The Hartree–Fock weight in PS⁺, from energy moments

PS⁺ has a bond of 1.83 Å, with z pointing from P to S. Ĥ is the Coulomb Hamiltonian of 10 electrons (20 more are frozen) in 8 orbitals: 7σ² 8σ² 9σ² 3π⁴ of Hartree–Fock (RHF) in cc-pVTZ, and the span of their 3 most occupied MP2 natural virtuals. Its rounded integrals define a finite-basis problem, not the continuum one. Energies are in mEh, with totals counted from E(RHF) = −738.006 Eh. The Fock levels are 7σ −1308 (64% on S), 8σ −956 (54% on P), 9σ −739 (55% on P), 3π −702 (67% on S), 4π −190 (63% on P) and 10σ 127 (53% on P). Percentages are uncertified weights of orbitals on atoms and, below, of vectors in excitations i → a of the RHF determinant (only the largest are listed).

ψ is the lowest of 328 ¹A₁ states (in C₂v), with energy E₀. Bound w = |⟨Φ|ψ⟩|², for the RHF determinant Φ, from its Lanczos coefficients a_k (diagonal) and b_k, which encode its energy moments, and a sharp floor under the second level. Bounds are rounded outwards. Widths are taken from the printed bounds; other table entries, intermediate steps and diagnostics use unrounded values.

As exceptions, (V/D)², the share of the variance and the share of the slack come from the printed numbers.

The second ¹A₁ level (94% 3π → 4π), rounded down, is β = 139. A verified Cholesky factorization of Ĥ − β plus a rank-one term proves that only ψ lies below it (this step needs the whole matrix, and is not timed below). So w is Φ's whole weight below 139. These are the heaviest excitations in ψ, each with the norm V and mean energy D of its part of ĤΦ, and the first-order weight (V/D)² (all uncertified):
excitation | coupling V | energy D | (V/D)² | weight in ψ
3π² → 4π² | 206 | 810 | 0.065 | 0.052
9σ 3π → 4π 10σ | 172 | 1086 | 0.025 | 0.013
8σ² → 4π² | 91 | 977 | 0.0087 | 0.0057
7σ 3π → 4π 10σ | 104 | 1541 | 0.0046 | 0.0038
9σ² → 10σ² | 74 | 1151 | 0.0041 | 0.0021

Their V² make up 85% of the variance, b₁² = 337.15². With a₁ = 0, Cantelli's inequality gives w ≥ 139²/(139² + 337.15²) ≈ 0.145. Next, a₂ = 1355.17, so the Ritz values are 677.585 ∓ √(677.585² + 337.15²) = −79.24 and 1434.41. As E₀ is below the first, averaging (Ĥ − 1434.41)² in Φ gives w ≤ (337.15² + 1434.41²)/1513.65² ≈ 0.948 (Gauss). For the other side, the pivots of the Lanczos matrix minus β start from d₁ = −139, with d₂ = 1355.17 − 139 + 337.15²/139 = 2033.9. Closing the chain with a* = β + b₂²/d₂ = 139 + 642.84²/2033.9 = 342.2 makes β an eigenvalue, with the levels −162.6, 139 and 1720.9 (Gauss–Radau) and the lowest eigenvector (1, −0.4823, 0.6142). No spectrum with these moments has less weight below β (Chebyshev–Markov–Stieltjes), so w ≥ 1/(1 + 0.4823² + 0.6142²) ≈ 0.621.

Repeating this for 10 steps (1 ms to find a_k and b_k), the lowest levels also enclose E₀ (Lehmann, Ritz). The last column uses the uncertified w = 0.91194:
k | a_k | b_k | d_k | a* | E₀ ≥ | E₀ ≤ | w ≥ | w ≤ | width/(1 − w)
1 | 0 | 337 | −139 | −679 | −817.8 | 0 | 0.145 | 1 | 9.7
2 | 1355 | 643 | 2034 | 342 | −162.6 | −79.2 | 0.621 | 0.948 | 3.7
3 | 2086 | 917 | 1744 | 622 | −106.9 | −90.5 | 0.833 | 0.928 | 1.1
4 | 2263 | 1146 | 1641 | 940 | −98.0 | −93.0 | 0.885 | 0.920 | 0.40
5 | 2424 | 1137 | 1485 | 1010 | −95.7 | −94.0 | 0.902 | 0.916 | 0.16
6 | 2414 | 1007 | 1404 | 861 | −94.91 | −94.38 | 0.9085 | 0.9138 | 0.060
7 | 1841 | 870 | 980 | 911 | −94.72 | −94.53 | 0.9105 | 0.9127 | 0.025
8 | 2175 | 1010 | 1265 | 946 | −94.645 | −94.580 | 0.91133 | 0.91219 | 0.0098
9 | 2282 | 961 | 1337 | 829 | −94.617 | −94.596 | 0.91170 | 0.91201 | 0.0035
10 | 2421 | 966 | 1592 | 725 | −94.6061 | −94.6005 | 0.911867 | 0.911958 | 0.0010

At k = 3, 83% of the slack is in the lower bound, whose spectrum puts 0.11 at 139. The true second level has no weight, and the heaviest excited levels have 0.0062 at 259 (59% 3π → 4π), 0.0080 at 592 (45% 3π² → 4π²) and 0.0088 at 1124 (19% 9σ² → 10σ²), uncertified. Lowering β to 22 or −48 would leave w ≥ 0.656 or 0.236. Knowing E₀ = −94.60 would give Eckart's w ≥ 139/233.60 ≈ 0.595, and Gordon's w ≤ 1/(1 + (94.60/337.15)²) ≈ 0.928, and then [0.867, 0.918] at k = 2, [0.901, 0.914] at k = 3 and [0.9086, 0.9127] at k = 4.

Varying P–S, with new orbitals each time:
P–S | b₁ | a₂ | b₂ | β | w ≥ (Cantelli) | w at k = 2 | w later | heaviest excitation
1.60 Å | 314 | 1502 | 640 | 239 | 0.366 | [0.796, 0.962] | [0.9390, 0.9426] at k = 5 | 3.3% 3π² → 4π²
1.83 Å | 337 | 1355 | 643 | 139 | 0.145 | [0.621, 0.948] | [0.9105, 0.9127] at k = 7 | 5.2% 3π² → 4π²
2.10 Å | 361 | 1210 | 664 | 38 | 0.010 | [0.310, 0.930] | [0.8539, 0.8562] at k = 9 | 8.4% 3π² → 4π²
2.50 Å | 370 | 1052 | 708 | −72 | none | [0.016, 0.910] | [0.6728, 0.6759] at k = 13 | 13% 3π² → 4π²
2.90 Å | 243 | 905 | 580 | −66 | none | [0, 0.941] | [0.4250, 0.4278] at k = 16 | 21% 9σ 3π → 4π 10σ

So w falls at each step from 1.60 Å to 2.90 Å.